The hyperfine ground state of a trapped electron with 60 nuclei

A spin 1/2, S₁, has H = Σ A S₁·I (model values, MHz) with 6 × ³⁹K (I = 3/2, A = 24), 6 × ³⁹K (I = 3/2, A = 12), 24 × ³⁹K (I = 3/2, A = 10) and 24 × ²³Na (I = 3/2, A = 5). Bound the lowest energy E₀.

Bounds are rounded outwards (lower ones down, upper ones up), term by term in the sums for δ. Errors come from the printed bounds.

E₀ is at least the sum of the minima of H's parts, and for spins a ≤ b a dot product lies between −a(b+1) and ab. Nucleus by nucleus, E₀ ≥ −6×24×(1/2)×(3/2 + 1) − 6×12×(1/2)×(3/2 + 1) − 24×10×(1/2)×(3/2 + 1) − 24×5×(1/2)×(3/2 + 1) = −720.

Call the groups' total spins S₂ to S₅. A star of bonds has no sign problem, so by Perron–Frobenius the ground state has each at its largest size, K = 6×3/2 = 9 for S₂, 6×3/2 = 9 for S₃, 24×3/2 = 36 for S₄ and 24×3/2 = 36 for S₅. Lieb–Mattis gives its total spin, S = |9 + 9 + 36 + 36 − 1/2| = 179/2. The collinear state gives E₀ ≤ −(1/2)×(24×9 + 12×9 + 10×36 + 5×36) = −432, and group by group E₀ ≥ −24×(1/2)×(9 + 1) − 12×(1/2)×(9 + 1) − 10×(1/2)×(36 + 1) − 5×(1/2)×(36 + 1) = −457.5.

Slice the couplings into nested layers, each with one coupling to a sum of spins S(…):
  12 S₁·S₂ ≥ −12×(1/2)×(9 + 1) = −60
  2 S₁·S(2,3) ≥ −2×(1/2)×(18 + 1) = −19
  5 S₁·S(2,3,4) ≥ −5×(1/2)×(54 + 1) = −137.5
  5 S₁·S(2,3,4,5) ≥ −5×(1/2)×(90 + 1) = −227.5
So E₀ ≥ −444.

For spin 1/2 and A > 0 the ground state has every group up and the central spin down, mixed with single flip-flops. Its energy is −ΣAK/2 − δ, where the secular equation reads δ = Σ A²K/(2ΣAK + 2δ − A). Here 2ΣAK = 1728 and A²K = 24²×9 = 5184, 12²×9 = 1296, 10²×36 = 3600, 5²×36 = 900. The right side falls with δ, so upper and lower bounds alternate, starting from half the largest A:
  δ ≤ 12 gives δ ≥ 5184/1728 + 1296/1740 + 3600/1742 + 900/1747 ≥ 3 + 0.744 + 2.066 + 0.515 = 6.325
  δ ≥ 6.325 gives δ ≤ 5184/1716.65 + 1296/1728.65 + 3600/1730.65 + 900/1735.65 ≤ 3.02 + 0.75 + 2.081 + 0.519 = 6.37
So E₀ ≥ −(1728/4 + 6.37) = −438.37, and E₀ ≤ −438.325.

From above, couple spins of sizes a and b to c (a ⊗ b → c), step by step. In a coupled state Sᵢ acts as gᵢS(X) (projection theorem), with g = 1 at first. Joining X to Y adds the energy G times the product S(X)·S(Y), where G = Σ A gᵢgⱼ over the bonds between them:
  Align S(2,3,4,5) to 90: g = 1/10 for spin 9 and 2/5 for spin 36.
  S₁ with S(2,3,4,5), 1/2 ⊗ 90 → 179/2: product (8099.75 − 0.75 − 8190)/2 = −45.5, G = 24×(1/10) + 12×(1/10) + 10×(2/5) + 5×(2/5) = 9.6, energy −436.8.
So E₀ ≤ −436.8, with S = 179/2.

Diagonalizing 5 states certifies −438.3680 ≤ E₀ ≤ −438.3679 MHz. Measured from the upper end, and relative to the 6.3679 that it gains below the collinear state, the errors are 4423% for nuclei, 300% for groups, 88% for layers, 0.033% for δ's lower bound on E₀ and 25% for the coupled state. At total Sᶻ = 179/2, ⟨Sᶻ⟩ ≈ −0.493 for S₁, 8.997 for S₂, 8.999 for S₃, 35.998 for S₄ and 35.999 for S₅.